The order of the low levels of HeH₄⁴⁺ (trigonal bipyramid, R = 2 bohr)

Two electrons move in the continuum around fixed nuclei: H(1) and H(2) are the poles of a trigonal bipyramid with every edge R, and He, H(3) and H(4) go round its equator, where R = 2. In atomic units Ĥ = h₁ + h₂ + 1/r₁₂, with h = −∇²/2 − 1/r_H(1) − 1/r_H(2) − 2/r_He − 1/r_H(3) − 1/r_H(4). Energies omit the nuclear repulsion, 5·1/2 + 4·2/2 + 1/3.266 ≈ 6.806. The point group is C2v, with H(1) at (0, 1.63, −0.19), He at (0, 0, 0.96) and H(3) at (1.00, 0, −0.77) and the others placed by symmetry. Levels are numbered 1¹A₁, 2¹A₁, … in each sector. How much of their order can be proved?

Bounds are rounded outwards (lower ones down, upper ones up). Gaps come from the printed numbers.

The states of h below −0.81 are counted by the eigenvalues above 1 of its Birman–Schwinger kernel. Expanding that in 1925 Sturmians, with a bound on the rest, shows that eigenvalue number 30 is at most 0.974, so there are only 29: 12×a₁ + 7×b₂ + 7×b₁ + 3×a₂. Gaussian orbitals |i⟩ approximate those, and 2×b₂ + 4×a₁ + b₁ + a₂ more allow for correlation. Bounds on their residuals prove h ≥ Σ eᵢ|i⟩⟨i| − 0.81(1 − P), where P projects on all 37. These are the main ones used below, with their radius about the centre of charge, their mean inverse distance from each kind of centre (which shows where they sit) and their e:

orbital | √⟨r²⟩ | ⟨1/r_H(1)⟩ | ⟨1/r_He⟩ | ⟨1/r_H(3)⟩ | e
1a₁ | 1.17 | 0.54 | 1.83 | 0.57 | −4.087
2a₁ | 1.48 | 0.58 | 0.88 | 0.82 | −3.056
1b₂ | 1.75 | 0.81 | 0.59 | 0.53 | −2.719
1b₁ | 1.67 | 0.49 | 0.58 | 0.85 | −2.585
3a₁ | 2.1 | 0.76 | 0.52 | 0.56 | −2.151
4a₁ | 2.4 | 0.42 | 0.59 | 0.48 | −1.852
2b₁ | 2.2 | 0.41 | 0.61 | 0.57 | −1.780
2b₂ | 2.3 | 0.50 | 0.58 | 0.44 | −1.748
5a₁ | 2.3 | 0.44 | 0.54 | 0.53 | −1.731

Without repulsion a configuration has its bare energy, the sum of its e. A state with an electron outside P is only known to lie above −4.087 − 0.81 = −4.897, a ceiling on every bound from these orbitals. Bazley's projection restores part of the repulsion: by Cauchy–Schwarz, 1/r₁₂ is at least the operator that is (Q r₁₂ Q)⁻¹ on a set Q of configurations and 0 elsewhere, so that replacement lowers every level. Here Q holds all 1369 products, and the true Ĥ in the same space gives upper bounds (64 s). Each gap is relative to the level's distance below the one-electron ion at −4.086.

level | leading configuration (uncertified) | its bare energy | lower | upper | gap
1¹A₁ | (1a₁)² 88% | −4.087 − 4.087 = −8.174 | −7.246 | −7.192 | 1.7%
1³A₁ | 1a₁ 2a₁ 99% | −4.087 − 3.056 = −7.143 | −6.616 | −6.603 | 0.52%
2¹A₁ | 1a₁ 2a₁ 85% | −4.087 − 3.056 = −7.143 | −6.377 | −6.307 | 3.2%
1³B₂ | 1a₁ 1b₂ 98% | −4.087 − 2.719 = −6.806 | −6.296 | −6.281 | 0.68%
1¹B₂ | 1a₁ 1b₂ 96% | −4.087 − 2.719 = −6.806 | −6.225 | −6.195 | 1.4%
1³B₁ | 1a₁ 1b₁ 98% | −4.087 − 2.585 = −6.672 | −6.164 | −6.147 | 0.82%
1¹B₁ | 1a₁ 1b₁ 95% | −4.087 − 2.585 = −6.672 | −6.105 | −6.075 | 1.5%
2³A₁ | 1a₁ 3a₁ 98% | −4.087 − 2.151 = −6.238 | −5.775 | −5.758 | 1.0%
3¹A₁ | 1a₁ 3a₁ 91% | −4.087 − 2.151 = −6.238 | −5.757 | −5.733 | 1.5%
4¹A₁ | (2a₁)² 77% | −3.056 − 3.056 = −6.112 | −5.516 | −5.485 | 2.2%
3³A₁ | 1a₁ 4a₁ 93% | −4.087 − 1.852 = −5.939 | −5.484 | −5.469 | 1.1%
5¹A₁ | 1a₁ 4a₁ 82% | −4.087 − 1.852 = −5.939 | −5.434 | −5.407 | 2.0%
4³A₁ | 1a₁ 5a₁ 95% | −4.087 − 1.731 = −5.818 | −5.397 | −5.382 | 1.2%
2³B₁ | 1a₁ 2b₁ 94% | −4.087 − 1.780 = −5.867 | −5.385 | −5.364 | 1.6%
2³B₂ | 1a₁ 2b₂ 86% | −4.087 − 1.748 = −5.835 | −5.380 | −5.364 | 1.3%

The same calculation puts every other level at −5.362 or above, so exactly 7·1 + 8·3 = 31 states lie lower, counting each level's spin and spatial degeneracy. The proved order is 1¹A₁ < 1³A₁ < 2¹A₁ < 1³B₂ < 1¹B₂ < 1³B₁ < 1¹B₁ < 2³A₁ < 3¹A₁ < 4¹A₁ < 3³A₁ < 5¹A₁ < {4³A₁, 2³B₁, 2³B₂}, with chains of overlapping enclosures in braces. Within braces, 4³A₁ lies below 2³B₂.

Separate Temple–Lehmann bounds with correlated Gaussians narrow 1¹A₁ to [−7.198653, −7.198343], 1³A₁ to [−6.605235, −6.604767], 2¹A₁ to [−6.3206, −6.3165] and 1³B₂ to [−6.283602, −6.283285].

Where one configuration makes up at least half of both a triplet and a singlet of the same symmetry, the best of these enclosures test Hund's rule. The means are those of the pure configuration in each spin:

configuration | levels | ⟨r₁₂⟩ | ⟨1/r₁₂⟩ | singlet − triplet | lower level
1a₁ 2a₁ | 1³A₁, 2¹A₁ | 2.04, 1.68 | 0.553, 0.851 | [0.284167, 0.288735] | triplet
1a₁ 1b₂ | 1³B₂, 1¹B₂ | 2.11, 1.87 | 0.540, 0.663 | [0.058285, 0.088602] | triplet
1a₁ 1b₁ | 1³B₁, 1¹B₁ | 2.10, 1.91 | 0.541, 0.652 | [0.042, 0.089] | triplet
1a₁ 3a₁ | 2³A₁, 3¹A₁ | 2.29, 2.25 | 0.491, 0.545 | [0.001, 0.042] | triplet
1a₁ 4a₁ | 3³A₁, 5¹A₁ | 2.39, 2.30 | 0.505, 0.611 | [0.035, 0.077] | triplet